Temple and Schur bounds for Cu₃Ni as a butterfly

Sites 1, 3, 4 are Cu²⁺ (s = 1/2); site 2 is Ni²⁺ (s = 1). H = Σ J Sᵢ·Sⱼ over 5 bonds (model values, cm⁻¹):
J = 60 on 1–2, 1–3
J = 40 on 1–4
J = 20 on 2–3, 2–4
Bound E(S), the lowest energy of total spin S, and find the ground state's spin.

Bounds are rounded outwards (lower ones down, upper ones up), and the terms of Schur's sum are rounded up. Errors and differences come from the printed numbers.

With S(…) summing spins, H is H₀ = 20 S₂·S(3,4) + 60 S₁·S(2,3,4) plus V = −20 S₁·S₄. If S(3,4) and S(2,3,4) have spins a and b, H₀ has Kambe's levels ε = −10 a(a+1) − 20 b(b+1) + 30 S(S+1) − 42.5. Also −20 S₁·S₄ ≥ −20×(1/2)×(1/2) = −5.

By Weyl, a sector's nth level is at least its nth ε − 5; ρ is this bound for n = 2. Its first Kambe state has ⟨H⟩ = η ≥ E, where each bond of V adds J × projection factors × the dot product of the groups it joins. V's squared elements w to other states follow from 6j symbols, and only nonzero ones are listed. Temple gives E ≥ η − Σw/(ρ − η) if η < ρ. The Schur complement gives E ≥ L if L < ρ and Σ w/(ε − 5 − L) ≤ η − L.

S = 1/2, 3 multiplets: (a, b) = (1, 1) at ε = −80, (0, 1) at −60, (1, 0) at −40.
  η = −80 − 20×(1/4)×(−1) = −75, and ρ = −65.
  To (0, 1) at −60: w = 20²×1/8 = 50
  To (1, 0) at −40: w = 20²×1/8 = 50
  Temple: E ≥ −75 − 100/10 ≥ −85.00.
  Schur: L = −79.82 works, as 50/14.82 + 50/34.82 ≤ 3.374 + 1.436 = 4.81 ≤ 4.82.

S = 3/2, 3 multiplets: (a, b) = (1, 2) at ε = −70, (1, 1) at 10, (0, 1) at 30.
  η = −70 − 20×(1/4)×(−3/2) = −62.5, and ρ = 5.
  To (1, 1) at 10: w = 20²×5/64 = 31.25
  To (0, 1) at 30: w = 20²×5/32 = 62.5
  Temple: E ≥ −62.5 − 93.75/67.5 ≥ −63.89.
  Schur: L = −63.67 works, as 31.25/68.67 + 62.5/88.67 ≤ 0.456 + 0.705 = 1.161 ≤ 1.17.

Diagonalization certifies −78.430 ≤ E(1/2) ≤ −78.429. Errors from that upper end, relative to η − E ≈ −75 + 78.429 = 3.429, with Schur and Ritz keeping the lowest Kambe states exactly:
  Weyl: ≥ −85 (192%)
  Temple: ≥ −85.00 (192%)
  1 state: ≥ −79.82 (41%), ≤ −75 (100%)
  2 states: ≥ −78.528 (2.9%), ≤ −77.80 (18%)
Second-order perturbation theory, −75 − 50/20 − 50/40 ≈ −78.75, is too low by 9.4% of η − E.

For other spins Weyl gives E(5/2) ≥ 75 from (1, 2). So S = 1/2 is lowest, by between −63.67 + 78.429 = 14.759 and −62.5 + 78.43 = 15.93 cm⁻¹.